6 + 2 unequal charges on the sphere S³ with the logarithmic repulsion −ln r

8 classical particles lie on the unit sphere in ℝ⁴: 6 of kind A with charge q = 1 and 2 of kind B with charge q = 10. A pair at chord distance r has the energy qq′ times −ln r. Enclose the lowest total energy E₀.

Bounds are rounded outwards (lower ones down, upper ones up). Unless stated otherwise, gaps come from the printed bounds.

With t = x·y = 1 − r²/2, two unit charges have f(t) = −½ ln(2 − 2t). The zonal polynomials of S³ are P₁ = t, P₂ = (4t² − 1)/3, P₃ = 2t³ − t, P₄ = (16t⁴ − 12t² + 1)/5, … By the addition theorem, Σ_ij z_i z_j P_k(t_ij) ≥ 0 for any weights z.

First take z = q. Then any h = Σ c_k P_k ≤ f with c₁, c₂, … ≥ 0 gives E₀ ≥ [676c₀ − 206h(1)]/2, as Σq = 26 and Σq² = 206. That is the Delsarte–Yudin problem for M = 338/103 ≈ 3.282 equal particles. If their low multipoles vanished, a particle's partners would have Σ t^j = M⟨t^j⟩ − 1, with the uniform average ⟨t^j⟩, that is −1, −0.1796, … The best h of degree m touches f at the nodes t of their Gauss or Radau rule, with weights w, and proves 103 Σ w f. The table uses the unrounded t and w.
m | t (w) | f(t) | lower bound
1 | −0.438 (2.28) | −0.5283 | −124.16

A single h touches f at the same t for all pairs, whatever their charges. Instead give pairs of the kinds a and b their own h_ab = c_ab + Σ G_k[a, b] P_k ≤ f. If the matrices G_k are positive semidefinite, each multipole term T_k = ½ Σ_ij q_i q_j G_k[a_i, a_j] P_k(t_ij) is nonnegative, and E is a constant plus Σ_pairs qq′(f − h_ab) + Σ T_k. A certificate of degree 2, checked in interval arithmetic, is
h_AA = −0.31383 + 0.6218 P₁ + 0.2197 P₂
h_AB = −0.34747 + 0.42 P₁ + 0.0229 P₂
h_BB = −0.41476 + 0.2837 P₁ + 0.0024 P₂
The G_k pass an exact positivity test, with determinants 4.7×10⁻⁶, 2.9×10⁻⁶. The constant is qq′c_ab for each pair, less ½q² Σ_k G_k[a, a] for each particle:
E₀ ≥ 15 × (−0.31383) + 120 × (−0.34747) + 100 × (−0.41476) − 3 × 0.8415 − 100 × 0.2861 = −119.01435.

Semidefinite programs give the best certificates. The middle columns are the dual optimum's nearest shell with at least 0.05 partners, as t (partners), and are uncertified.
degree | A around A | A around B | B around B | lower bound | seconds
1 | 0.248 (5) | −0.175 (6) | −0.836 (1) | −119.362 | 0.05
2 | 0.426 (5) | −0.232 (6) | −0.794 (1) | −119.012 | 0.07
3 | 0.508 (3.41) | −0.182 (6) | −0.831 (1) | −118.598 | 0.09
6 | 0.508 (3.41) | −0.182 (6) | −0.831 (1) | −118.598 | 0.2
12 | 0.508 (3.41) | −0.182 (6) | −0.831 (1) | −118.598 | 0.3

The best of 800 numerical descents has its nearest pairs in these ranges (up to four in a row).
pairs | t (partners) | energy of all such pairs
A around A | 0.52 to 0.49 (3.33), −0.33 (1.67) | −2.3817
A around B | −0.14 (5), −0.28 (1) | −50.8203
B around B | −0.84 (1) | −65.2298
So −118.598 ≤ E₀ ≤ −118.431. Relative to the correlation energy (the 59.68 saved over random positions), the gap is 9.6% with a single h of degree 1, and with matrices 1.6% at degree 1, 0.97% at 2, 0.28% at 3, 0.28% at 6 and 0.28% at 12.

From unrounded values, the last gap comes from T₃ (47%), T₂ (26%), f − h on AB pairs (23%), f − h on AA pairs (3%) and other terms, each no larger (1% in all). In the degree-12 certificate, the top eigenvectors of G₁, G₂, …, times the charges, weight a B 6.45, 1.09, −1.49 times as much as an A, against the charge ratio 10.